Power iteration with two-sided bounds for the Bose–Hubbard model on a cube

The bonds ⟨ij⟩ are 1–2, 1–4, 1–5, 2–3, 2–6, 3–4, 3–7, 4–8, 5–6, 5–8, 6–7, 7–8. N bosons have H = −Σ t(bᵢ†bⱼ + bⱼ†bᵢ) + Σ U nᵢ(nᵢ − 1)/2. Enclose the lowest eigenvalue E₀ for
  (a) N = 3; t = 3; U = 8
  (b) N = 3; t = 1; U = 2
  (c) N = 3; t = 3; U = 20

Bounds are rounded outwards (lower ones down, upper ones up). Percentages come from the rounded numbers as printed.

(a) Use the symmetric wavefunction ψ of the N positions, labelled by the sites' occupations. A hop from a site with n bosons then carries a factor n. No off-diagonal element is positive, so by Perron–Frobenius some ground state is nonnegative and has every symmetry. Up to the site permutations (1 2 3 7 8 5)(4 6), (1 3)(5 7) and (1 6)(4 7), the amplitudes (with their weights) are ψ₁ on 30000000 (8), ψ₂ on 21000000 (72), ψ₃ on 20100000 (72), ψ₄ on 20000010 (24), ψ₅ on 11100000 (144), ψ₆ on 11000010 (144), ψ₇ on 10100100 (48). The weight w counts the configurations that share an amplitude, times N!/Π nᵢ!. H is symmetric for the squared norm Σ wψ², and ⟨H⟩ = Σ wψ(Hψ)/Σ wψ². On the amplitudes, H acts as
  (Hψ)₁ = 24ψ₁ − 27ψ₂
  (Hψ)₂ = −3ψ₁ + 2ψ₂ − 6ψ₃ − 12ψ₅
  (Hψ)₃ = −6ψ₂ + 8ψ₃ − 3ψ₄ − 12ψ₅ − 6ψ₆
  (Hψ)₄ = −9ψ₃ + 8ψ₄ − 18ψ₆
  (Hψ)₅ = −6ψ₂ − 6ψ₃ − 6ψ₅ − 6ψ₆ − 3ψ₇
  (Hψ)₆ = −3ψ₃ − 3ψ₄ − 6ψ₅ − 9ψ₆ − 6ψ₇
  (Hψ)₇ = −9ψ₅ − 18ψ₆

For any positive ψ, E₀ lies between the least and the greatest ratio Hψ/ψ (Collatz–Wielandt), taken entry by entry. A well-chosen constant minus H amplifies the ground state. Apply 13 − H repeatedly, removing common factors. Each row gives valid bounds, rounded outwards, with the first entry that sets each, and the best are kept:
ψ | Hψ | least ratio | greatest ratio
(1, 1, 1, 1, 1, 1, 1) | (−3, −19, −19, −19, −27, −27, −27) | −27.0000 (ψ₅) | −3.0000 (ψ₁)
(2, 4, 4, 4, 5, 5, 5) | (−60, −82, −94, −94, −123, −129, −135) | −30.0000 (ψ₁) | −20.5000 (ψ₂)
(43, 67, 73, 73, 94, 97, 100) | (−777, −1561, −1747, −1819, −2286, −2475, −2592) | −25.9200 (ψ₇) | −18.0697 (ψ₁)
(334, 608, 674, 692, 877, 934, 973) | (−8400, −14354, −16460, −17342, −21477, −23604, −24705) | −25.3906 (ψ₇) | −23.6085 (ψ₂)
The last ψ has ⟨H⟩ = −8778345600/353525696 ≤ −24.8308.

Hence −25.3906 ≤ E₀ ≤ −24.8308, a gap of 2.3% of the trial energy's depth below the best unsymmetrized configuration (at 0). Numerically (uncertified) E₀ ≈ −24.8488, so the lower bound has 97% of the slack.

(b) Now
  (Hψ)₁ = 6ψ₁ − 9ψ₂
  (Hψ)₂ = −ψ₁ − 2ψ₃ − 4ψ₅
  (Hψ)₃ = −2ψ₂ + 2ψ₃ − ψ₄ − 4ψ₅ − 2ψ₆
  (Hψ)₄ = −3ψ₃ + 2ψ₄ − 6ψ₆
  (Hψ)₅ = −2ψ₂ − 2ψ₃ − 2ψ₅ − 2ψ₆ − ψ₇
  (Hψ)₆ = −ψ₃ − ψ₄ − 2ψ₅ − 3ψ₆ − 2ψ₇
  (Hψ)₇ = −3ψ₅ − 6ψ₆

Apply 3 − H repeatedly:
ψ | Hψ | least ratio | greatest ratio
(1, 1, 1, 1, 1, 1, 1) | (−3, −7, −7, −7, −9, −9, −9) | −9.0000 (ψ₅) | −3.0000 (ψ₁)
(3, 5, 5, 5, 6, 6, 6) | (−27, −37, −41, −41, −50, −52, −54) | −9.0000 (ψ₁) | −7.4000 (ψ₂)
(18, 26, 28, 28, 34, 35, 36) | (−126, −210, −230, −238, −282, −301, −312) | −8.6667 (ψ₇) | −7.0000 (ψ₁)
(90, 144, 157, 161, 192, 203, 210) | (−756, −1172, −1309, −1367, −1602, −1731, −1794) | −8.5429 (ψ₇) | −8.1388 (ψ₂)
The last ψ has ⟨H⟩ = −145750848/17313936 ≤ −8.4181.

Hence −8.5429 ≤ E₀ ≤ −8.4181, a gap of 1.5% of the trial energy's depth below the best unsymmetrized configuration (at 0). Numerically E₀ ≈ −8.4212, so the lower bound has 98% of the slack.

(c) Now
  (Hψ)₁ = 60ψ₁ − 27ψ₂
  (Hψ)₂ = −3ψ₁ + 14ψ₂ − 6ψ₃ − 12ψ₅
  (Hψ)₃ = −6ψ₂ + 20ψ₃ − 3ψ₄ − 12ψ₅ − 6ψ₆
  (Hψ)₄ = −9ψ₃ + 20ψ₄ − 18ψ₆
  (Hψ)₅ = −6ψ₂ − 6ψ₃ − 6ψ₅ − 6ψ₆ − 3ψ₇
  (Hψ)₆ = −3ψ₃ − 3ψ₄ − 6ψ₅ − 9ψ₆ − 6ψ₇
  (Hψ)₇ = −9ψ₅ − 18ψ₆

Apply 41 − H repeatedly:
ψ | Hψ | least ratio | greatest ratio
(1, 1, 1, 1, 1, 1, 1) | (33, −7, −7, −7, −27, −27, −27) | −27.0000 (ψ₅) | 33.0000 (ψ₁)
(2, 12, 12, 12, 17, 17, 17) | (−204, −114, −174, −174, −399, −429, −459) | −102.0000 (ψ₁) | −9.5000 (ψ₂)
(143, 303, 333, 333, 548, 563, 578) | (399, −4761, −6111, −6471, −12216, −13821, −15066) | −26.0658 (ψ₇) | 2.7903 (ψ₁)
The last ψ has ⟨H⟩ = −2804119296/122342528 ≤ −22.9202.

Hence −26.0658 ≤ E₀ ≤ −22.9202, a gap of 14% of the trial energy's depth below the best unsymmetrized configuration (at 0). Numerically E₀ ≈ −23.2575, so the lower bound has 89% of the slack.